How much do the electrons of Au⁶⁺ repel?

The gold ion Au⁶⁺ has 73 electrons and a fixed nucleus, with H = Σᵢ(−½∇ᵢ² − 79/rᵢ) + W (continuum, nonrelativistic, atomic units), where W sums 1/rᵢⱼ over 2628 pairs. Bound ⟨W⟩ and ⟨Σ1/rᵢ⟩ in an exact ground state, of energy E.

Bounds are rounded outwards (lower ones down, upper ones up). The gap and percentages come from the printed numbers.

The Hartree–Fock determinant [Xe] 4f¹⁴ 5d⁵ ⁶S gives E ≤ −17856. So for any number t, a lower bound L on H + tW gives, in the ground state, t⟨W⟩ ≥ L − E ≥ L + 17856. Smearing the 73 electrons to Gaussians of width s lowers their repulsion, and their difference from a screening charge (charges q shaped like exp(−r²/a²)) has a positive Coulomb energy. Dropping that square gives Onsager's inequality W ≥ Σᵢu(rᵢ) − D, with u(r) = maxₛ[Σq erf(r/√(a² + s²))/r − 1/(√(2π)s)] and D = ΣΣqq′/√(π(a² + a′²)). That leaves independent electrons, whose lowest levels we add up. At t = 0, (q, a) = (3.8, 0.027), (14.8, 0.1), (32.5, 0.31), (21.6, 0.81) gives D ≤ 6872.64 (the unrounded sum of self-energies near 213, 874, 1359, 230 and cross terms near 613, 448, 114, 1666, 442, 913). At a few radii, with one term for each Gaussian and the smeared electron's self-energy last, adding the terms as rounded:

r | best s | u(r) | screened charge 79 − ru
0.01 | 0.014 | 136 + 165 + 118 + 30 − 28 = 421 | 74.8
0.03 | 0.018 | 102 + 160 + 118 + 30 − 22 = 388 | 67.4
0.1 | 0.038 | 37.9 + 120.4 + 113.5 + 29.9 − 10.5 = 291.2 | 49.9
0.3 | 0.090 | 12.7 + 49.3 + 87.9 + 28.6 − 4.4 = 174.1 | 26.8
1 | 0.32 | 3.80 + 14.80 + 32.45 + 19.34 − 1.25 = 69.14 | 9.9
3 | 1.2 | 1.27 + 4.93 + 10.83 + 7.18 − 0.33 = 23.88 | 7.4

Lower bounds on the filled levels of −½∇² − 79/r + u are 1s² −2714.53, 2s² −460.24, 2p⁶ −444.18, 3s² −111.94, 3p⁶ −104.03, 3d¹⁰ −88.89, 4s² −27.28, 4p⁶ −23.79, 4d¹⁰ −17.25, 4f¹⁴ −8.40, 5s² −7.13, 5p⁶ −5.93, 5d⁵ −3.92, so E ≥ −11308.42 − 6872.64 ≥ −18182. That gap, 326 or 1.8% of the upper bound's size, gets divided by t, so t can't be small, while a large t distorts the atom.

The ground state's kinetic energy is |E| (virial theorem), so rescaling it gives the sharper 2|E| − t⟨W⟩ ≤ 2√(|E||L|). As |E| − √(|E||L|) grows with |E| here, 17856 may stand for |E|. The table shows both versions.

t | L | ⟨W⟩, plain | ⟨W⟩, rescaled
−1 | −26587 | ≤ 8731 | ≤ 7865
−0.95 | −26081 | ≤ 8658 | ≤ 7841
−0.7 | −23677 | ≤ 8316 | ≤ 7731
−0.5 | −21916 | ≤ 8120 | ≤ 7705
−0.3 | −20303 | ≤ 8157 | ≤ 7895
−0.2 | −19554 | ≤ 8490 | ≤ 8298
−0.1 | −18846 | ≤ 9900 | ≤ 9767
0.07 | −17744 | ≥ 1600 | ≥ 1602
0.15 | −17279 | ≥ 3846 | ≥ 3878
0.2 | −17012 | ≥ 4220 | ≥ 4271
0.3 | −16526 | ≥ 4433 | ≥ 4519
0.5 | −15728 | ≥ 4256 | ≥ 4390
0.7 | −15068 | ≥ 3982 | ≥ 4151

At t = −0.5, with u and D multiplied by 0.5, (q, a) = (2.8, 0.023), (11.8, 0.077), (34.5, 0.22), (23.9, 0.48) gives 0.5D ≤ 4495.92 (the unrounded sum of self-energies near 68.0, 361, 1079, 237 and cross terms near 232, 246, 78.6, 985, 327, 881) and, per electron, the lower bounds 1s² −2885.75, 2s² −592.15, 2p⁶ −583.08, 3s² −207.33, 3p⁶ −202.32, 3d¹⁰ −192.73, 4s² −95.21, 4p⁶ −92.50, 4d¹⁰ −87.35, 4f¹⁴ −80.20, 5s² −53.57, 5p⁶ −52.15, 5d⁵ −49.49, so H + tW ≥ −17419.37 − 4495.92 ≥ −21916. Hence ⟨W⟩ ≤ 2(17856 − √(17856 × 21916))/(−0.5) ≤ 7705.

At t = 0.3, with u and D multiplied by 1.3, (q, a) = (4.1, 0.029), (16.1, 0.11), (26.9, 0.37), (14.9, 1.2) gives 1.3D ≤ 6400.78 (the unrounded sum of self-energies near 301, 1222, 1014, 95.9 and cross terms near 851, 436, 74.7, 1646, 292, 468) and, per electron, the lower bounds 1s² −2656.85, 2s² −422.15, 2p⁶ −402.52, 3s² −92.52, 3p⁶ −83.48, 3d¹⁰ −66.17, 4s² −17.56, 4p⁶ −14.03, 4d¹⁰ −7.65, 5s² −1.69, 5p⁶ −0.71, 19 at the edge of the continuum −0.01, so H + tW ≥ −10124.37 − 6400.78 ≥ −16526. Hence ⟨W⟩ ≥ 2(17856 − √(17856 × 16526))/0.3 ≥ 4519.

So 4519 ≤ ⟨W⟩ ≤ 7705, around the determinant's 6592. The width is 48% of that value and 9.8 times the energy gap, and rescaling removed 14% of the plain interval. The virial theorem also gives 79⟨Σ1/rᵢ⟩ = ⟨W⟩ + 2|E|, so ⟨Σ1/rᵢ⟩ is between (4519 + 35712)/79 ≥ 509 and (7705 + 36364)/79 ≤ 558. The determinant has 2 × 78.5 + 2 × 18.5 + 6 × 18.5 + 2 × 7.2 + 6 × 7.1 + 10 × 7.0 + 2 × 3.1 + 6 × 3.0 + 10 × 2.9 + 14 × 2.5 + 2 × 1.3 + 6 × 1.2 + 5 × 1.0 ≈ 535, subshell by subshell. The ratio of repulsion to nuclear attraction, ⟨W⟩/(⟨W⟩ + 2|E|), lies between 0.110 and 0.178.